A one-dimensional cluster A₂B₂C with contact forces

The real line holds two bosons A of mass 2, two bosons B of mass 1 and one particle C of mass 2. H = Σpᵢ²/2mᵢ + Σgᵢⱼδ(xᵢ − xⱼ) over ten pairs (ħ = 1), where g(AA) = −4, g(AB) = −3, g(AC) = −2, g(BB) = 1 and g(BC) = −3. Is A₂B₂C stable, and where is the bottom E of its spectrum?

Decimal bounds, including those on the margin of stability, are rounded outwards (lower ones down, upper ones up). Percentages come from the printed bounds.

A pair of reduced mass μ has the cusp exp(−κ|x|), with κ = −μg: κ(AA) = 4 × 1 = 4, κ(AB) = 3 × 2/3 = 2, κ(AC) = 2 × 1 = 2, κ(BB) = −1 × 1/2 = −1/2 and κ(BC) = 3 × 2/3 = 2. So A₂ is bound at −½ × 4 × 4 = −8, AB is bound at −½ × 2 × 3 = −3, AC is bound at −½ × 2 × 2 = −2 and BC is bound at −½ × 2 × 3 = −3.

Hall–Post: the internal kinetic energy is the sum of the pairs' relative ones with weights (mᵢ + mⱼ)/8, and each weight divides that pair's energy. Dropping the BB repulsion leaves E ≥ −8/(1/2) − 4 × 3/(3/8) − 2 × 2/(1/2) − 2 × 3/(3/8) = −72.

Barta: E is at least the least Hψ/ψ of any positive ψ. The product ψ of the ten cusps cancels every δ, and decays in each gap at the rate a = Σκ of the pairs spanning it. With vᵢ = −∂ᵢ ln ψ/mᵢ, the 16 orderings up to reflection have
ordering | a | v | Hψ/ψ = −Σ½mv² | probability, rounded to sum to 1
AABBC | 10, 12, 19/2, 8 | −5, −1, 5/2, 3/2, 4 | −185/4 | 0.0516
AABCB | 10, 12, 19/2, 11/2 | −5, −1, 5/2, 2, 11/2 | −193/4 | 0.0751
AACBB | 10, 12, 12, 11/2 | −5, −1, 0, 13/2, 11/2 | −249/4 | 0.0594
ABABC | 10, 23/2, 19/2, 8 | −5, −3/2, 1, 3/2, 4 | −177/4 | 0.0539
ABACB | 10, 23/2, 19/2, 11/2 | −5, −3/2, 1, 2, 11/2 | −185/4 | 0.0783
ABBAC | 10, 23/2, 14, 8 | −5, −3/2, −5/2, 3, 4 | −217/4 | 0.0366
ABBCA | 10, 23/2, 14, 10 | −5, −3/2, −5/2, 2, 5 | −233/4 | 0.0292
ABCAB | 10, 23/2, 23/2, 11/2 | −5, −3/2, 0, 3, 11/2 | −201/4 | 0.0647
ABCBA | 10, 23/2, 23/2, 10 | −5, −3/2, 0, 3/2, 5 | −209/4 | 0.0178
ACABB | 10, 14, 12, 11/2 | −5, −2, 1, 13/2, 11/2 | −265/4 | 0.0509
ACBAB | 10, 14, 23/2, 11/2 | −5, −2, 5/2, 3, 11/2 | −225/4 | 0.0532
BAABC | 11/2, 23/2, 19/2, 8 | −11/2, −3, 1, 3/2, 4 | −169/4 | 0.0979
BAACB | 11/2, 23/2, 19/2, 11/2 | −11/2, −3, 1, 2, 11/2 | −177/4 | 0.1424
BABAC | 11/2, 23/2, 14, 8 | −11/2, −3, −5/2, 3, 4 | −209/4 | 0.0665
BACAB | 11/2, 23/2, 23/2, 11/2 | −11/2, −3, 0, 3, 11/2 | −193/4 | 0.0588
BBAAC | 11/2, 12, 14, 8 | −11/2, −13/2, −1, 3, 4 | −249/4 | 0.0637
The least value, in ACABB, proves E ≥ −265/4 = −66.2500. The probabilities go as 1/Πa, halved for ABCBA and BACAB with no separate mirror image, and averaging with their unrounded values gives E ≤ −50.6612.

The v need not be a gradient. Squaring ∂ᵢ + mᵢvᵢ proves E ≥ −max Σ½mv² whenever the separation speeds of two neighbours, before and after their exchange, add up to at least −2g: 8 for AA, 6 for AB, 4 for AC, −2 for BB and 6 for BC. The optimum rounds to this, with v reversed and negated in mirror images.
ordering | v | Σ½mv²
AABBC | −5.15, −1.15, 2.39, 1.39, 4.41 | 51.1152
AABCB | −5.13, −1.13, 1.81, 2.57, 5.55 | 51.238
AACBB | −4.82, −0.82, 0.44, 5.68, 4.68 | 51.1808
ABABC | −5.23, −1.77, 0.69, 1.87, 4.48 | 51.2143
ABACB | −5.11, −2.1, 0.96, 2.34, 5.73 | 51.13075
ABBAC | −4.96, −1.22, −2.22, 2.6, 4.08 | 51.2164
ABBCA | −4.82, −1.24, −2.24, 2.02, 4.54 | 51.202
ABCAB | −4.94, −2.11, 0.25, 2.87, 5.71 | 51.2311
ABCBA | −4.9, −1.74, 0, 1.74, 4.9 | 51.0476
ACABB | −4.51, −1.69, 1.05, 5.66, 4.66 | 51.1743
ACBAB | −4.64, −1.98, 1.66, 3.05, 5.47 | 51.09075
BAABC | −5.87, −3.33, 0.67, 2.3, 4.45 | 51.21375
BAACB | −6.05, −3.06, 0.94, 2.15, 6 | 51.17095
BABAC | −5.51, −3.25, −1.63, 2.74, 4.08 | 51.225
BACAB | −5.96, −2.79, 0, 2.79, 5.96 | 51.0898
BBAAC | −4.7, −5.7, −1.32, 2.68, 3.86 | 51.1144
In BAACB, for instance, BA has 2.99 + 3.01 = 6 with ABACB, AA has 2 × 4 = 8, AC has 1.21 + 2.79 = 4 with BACAB and CB has 3.85 + 2.15 = 6 with BAABC. Hence E ≥ −51.238.

For an upper bound, let the rate in a gap depend freely on the two groups that it separates: a = 9.9 for A–AB₂C, 5.6 for B–A₂BC, 8.3 for C–A₂B₂, 12.1 for A₂–B₂C, 11.7 for AB–ABC, 13.6 for AC–AB₂, 11.3 for B₂–A₂C and 10.2 for BC–A₂B.
ordering | probability, rounded to sum to 1 | v | Σ½mv² | contacts Σga
AABBC | 0.0491 | −4.95, −1.1, 1.9, 1.9, 4.15 | 46.55 | −39.6 − 36.3 + 10.2 − 24.9 = −90.6
AABCB | 0.0727 | −4.95, −1.1, 1.9, 2.3, 5.6 | 48.49 | −39.6 − 36.3 − 30.6 − 16.8 = −123.3
AACBB | 0.0657 | −4.95, −1.1, 0.4, 5.7, 5.6 | 57.80 | −39.6 − 24.2 − 33.9 + 5.6 = −92.1
ABABC | 0.0507 | −4.95, −1.8, 0.75, 1.9, 4.15 | 45.71 | −29.7 − 35.1 − 30.6 − 24.9 = −120.3
ABACB | 0.0752 | −4.95, −1.8, 0.75, 2.3, 5.6 | 47.66 | −29.7 − 35.1 − 20.4 − 16.8 = −102
ABBAC | 0.0381 | −4.95, −1.8, −1.9, 2.65, 4.15 | 52.17 | −29.7 + 11.7 − 40.8 − 16.6 = −75.4
ABBCA | 0.0319 | −4.95, −1.8, −1.9, 1.85, 4.95 | 55.85 | −29.7 + 11.7 − 40.8 − 19.8 = −78.6
ABCAB | 0.0656 | −4.95, −1.8, 0, 3.05, 5.6 | 51.11 | −29.7 − 35.1 − 23.4 − 16.8 = −105
ABCBA | 0.0185 | −4.95, −1.8, 0, 1.8, 4.95 | 52.25 | −29.7 − 35.1 − 35.1 − 29.7 = −129.6
ACABB | 0.0584 | −4.95, −1.85, 1.15, 5.7, 5.6 | 61.17 | −19.8 − 27.2 − 33.9 + 5.6 = −75.3
ACBAB | 0.0564 | −4.95, −1.85, 1.9, 3.05, 5.6 | 54.71 | −19.8 − 40.8 − 35.1 − 16.8 = −112.5
BAABC | 0.0897 | −5.6, −3.05, 0.75, 1.9, 4.15 | 44.57 | −16.8 − 46.8 − 30.6 − 24.9 = −119.1
BAACB | 0.1330 | −5.6, −3.05, 0.75, 2.3, 5.6 | 46.52 | −16.8 − 46.8 − 20.4 − 16.8 = −100.8
BABAC | 0.0673 | −5.6, −3.05, −1.9, 2.65, 4.15 | 51.03 | −16.8 − 35.1 − 40.8 − 16.6 = −109.3
BACAB | 0.0580 | −5.6, −3.05, 0, 3.05, 5.6 | 49.97 | −16.8 − 23.4 − 23.4 − 16.8 = −80.4
BBAAC | 0.0697 | −5.6, −5.7, −1.15, 2.65, 4.15 | 57.49 | 5.6 − 33.9 − 54.4 − 16.6 = −99.3
The unrounded entries give E ≤ −50.8969, and sums of 3, 8 and 24 such functions, with identical particles told apart and then symmetrized, give −50.9426, −50.9915 and −51.0163 (2.3 s).

Against E ≤ −51.0163, relative gaps are 41% for Hall–Post, 30% for Barta and 0.30% for the unrounded v, whose bound is −51.1712 (70 ms). Dropping the BB repulsion lowers that to −53.602. Uncertified, the optimum's multipliers (and the trial state) give probability 0.123 (0.127) to BAACB, 0.083 (0.089) to BAABC and 0.073 (0.074) to ABACB, the trial state's three likeliest orderings, while ⟨δ⟩ is 5.47 (5.44) for AA, 3.68 (3.67) for AB, 4.32 (4.34) for AC, 2.28 (2.35) for BB and 3.55 (3.53) for BC.

The same bound on the fragments gives thresholds of at least −33.6909 for B + A₂BC, at least −26.7348 for C + A₂B₂, −21 for BC + A₂B, at least −18.6973 for A + AB₂C, at least −15.0653 for B₂ + A₂C, at least −13.7621 for AB + ABC, at least −13.3373 for A₂ + B₂C and at least −7.3373 for AC + AB₂. So A₂B₂C is stable, by at least 17.3254, or about 34% of |E|.